Error bounds on the dipole moment μ_z of trans-urocanic acid

trans-Urocanic acid, C₆H₆N₂O₂, has the SMILES OC(=O)/C=C/c1c[nH]cn1, whose order numbers its heavy atoms. It is held planar, with these (y, z) in Å: O1 (1.07, 3.80), C2 (0.01, 2.95), O3 (−1.14, 3.36), C4 (0.44, 1.55), C5 (−0.48, 0.56), C6 (−0.18, −0.85), C7 (−1.09, −1.90), N8 (−0.33, −3.04), C9 (0.99, −2.66), N10 (1.11, −1.36), H on O1 (0.69, 4.70). The other hydrogens lie on the outer bisectors, with C–H = 1.09 Å and N–H = 1.01 Å. Ĥ is the Coulomb Hamiltonian of 8 of its 12 valence π electrons (64 electrons in all are frozen) in 8 orbitals: π₃² π₄² π₅² π₆² of Hartree–Fock (RHF) in 6-31G, and the 4 virtual π combinations closest to the STO-3G space. Its rounded integrals define a finite-basis problem, not the continuum one. Energies are in mEh, with totals counted from E(RHF) = −489.098 Eh. The Fock levels are π₃ −476 (43% on O1), π₄ −447 (26% on N8), π₅ −392 (33% on N10), π₆ −313 (27% on C4), π₇ 144 (28% on C5), π₈ 244 (41% on C9), π₉ 298 (30% on C2) and π₁₀ 403 (27% on C5). Percentages are uncertified weights of orbitals on atoms and, below, of vectors in excitations i → a of the RHF determinant (only the largest are listed).

ψ is the lowest of 1764 ¹A′ states (in Cs), and A is the dipole moment μ_z, Σqz over all charges q, about the centre of nuclear charge (in D). Operators are projected on these states. Enclose ⟨A⟩ in ψ from the means E, a and standard deviations σ, Δ of Ĥ, A in trial states φ: configuration interaction with at most a given number of unpaired electrons, the seniority. A sharp floor under the second level may be used. Bounds are rounded outwards. Widths are taken from the printed bounds; other table entries, intermediate steps and diagnostics use unrounded values.

As an exception, ratios quoted in the text come from the printed numbers. Bounds on sin θ are rounded up, and the worst-case cos θ down.

The one-electron matrix of A has the rounded eigenvalues −15.4, −13.6, −6.2, −1.3, 6.2, 8.9, 11.8, 14.9, and the frozen electrons add −7.3. Filling the unrounded ones from either end with 4 pairs gives A₋ = −81 ≤ A ≤ A₊ = 77. Shell by shell, RHF gives −7.262 (frozen electrons) − 2×12.531 (π₃) + 2×3.093 (π₄) + 2×6.469 (π₅) + 2×3.635 (π₆) ≈ −5.93. The determinant's Δ² = 2×4.77² (π₆ → π₇) + 2×2.19² (π₅ → π₈) + 2×1.53² (π₄ → π₈) + 2×1.30² (π₅ → π₇) + 2×1.08² (π₆ → π₉) + 2×1.03² (π₅ → π₉) + … ≈ 8.35², and its σ² = 248² is 6.7% π₅² → π₈². The second ¹A′ level (44% π₆ → π₇), rounded down, is β = 217. A verified Cholesky factorization of Ĥ − β plus a rank-one term proves that only ψ lies below it (this step needs the whole matrix, and is not timed below).

Write ψ = φ cos θ + χ sin θ, with χ ⊥ φ. Any admixture of levels above β adds to the spread of φ's energy, so (Temple, Eckart) tan θ ≤ σ/(β − E), which for seniority 0 is 226.9/(217 + 19.8): at worst, sin θ = 0.6919 and cos θ = 0.7219. If B ⪰ 0 has mean b in φ, Cauchy–Schwarz gives ⟨B⟩ ≥ ⟨ψ|B|φ⟩²/b ≥ (b cos θ − Δ sin θ)²/b for a positive bracket (Weinhold). Here a = −5.9 and Δ = 8.479. For B = A + 81 the bracket is 75.1×0.7219 − 8.479×0.6919 = 48.3, so ⟨A⟩ ≥ −81 + 48.3²/75.1 ≈ −50. For B = 77 − A the bracket is 82.9×0.7219 − 8.479×0.6919 = 54.0, so ⟨A⟩ ≤ 77 − 54.0²/82.9 ≈ 42.

The same steps for each trial state, with the milliseconds taken to find it, give:
φ | dimension | ms | E | σ | a | Δ | sin θ ≤ | lower | upper
RHF | 1 | <0.1 | 0.0 | 248 | −5.9 | 8.35 | 0.753 | −57 | 49
seniority 0 | 70 | 0.5 | −19.8 | 227 | −5.9 | 8.48 | 0.692 | −50 | 42
seniority 2 | 630 | 26 | −40.5 | 178 | −5.3 | 7.95 | 0.570 | −38 | 29
seniority 4 | 1470 | 320 | −72.7 | 30.9 | −5.1 | 7.16 | 0.106 | −7.5 | −2.6
seniority 6 | 1750 | 540 | −73.2 | 9.89 | −5.1 | 7.14 | 0.0341 | −5.7 | −4.4

The RHF value, −5.93, is first excluded by seniority 6, and that proves that correlation in this space raises ⟨A⟩ by 0.2 to 1.6 D. ⟨A⟩ is negative, as seniority 4 is the first to prove. The width at seniority 6 is 148% of 0.879, the distance from RHF's −5.930 to the uncertified true −5.051.

Diagonalization (uncertified) gives E₀ = −73.24 and ⟨A⟩ = −5.05, and locates the slack. For some of the trial states, the table compares the bound on sin θ that an exact E₀ would allow with the true value, and then shows what the error χ is made of and how much it changes ⟨A⟩:
φ | E − E₀ | Eckart's √((E − E₀)/(β − E₀)) | true sin θ | χ | cosine of χ and (A − a)φ | linear term, sin 2θ ⟨χ, Aφ⟩ | ⟨A⟩ − a
seniority 0 | 53 | 0.43 | 0.25 | 91% doubles | 0.19 | 0.78 | 0.89
seniority 2 | 33 | 0.34 | 0.19 | 92% doubles | 0.075 | 0.22 | 0.26
seniority 4 | 0.53 | 0.043 | 0.018 | 65% quadruples | 0.15 | 0.038 | 0.038
seniority 6 | 0.052 | 0.014 | 0.0054 | 98% quadruples | 0.014 | 0.0011 | 0.0012

At seniority 2, the bound on sin θ is 3.0 times the truth: it allows for an error only 290 above E₀, while the root-mean-square excitation is 951. For seniority 2, (A − a)φ is 87% singles and χ mainly doubles, and taking the two as parallel overstates the linear term 13-fold.

With seniority 6's sin θ ≤ 0.0341, other observables are bounded too:
observable | range | RHF | a | Δ | lower | upper
electron repulsion, Σ1/r_ij over pairs of the 8 active electrons (in Eh) | [5.36, 9.1] | 5.766 | 5.637 | 0.251 | 5.619 | 5.659
kinetic energy, ½Σp² over the 8 active electrons (in Eh) | [11.47, 19.91] | 12.19 | 12.33 | 0.787 | 12.28 | 12.40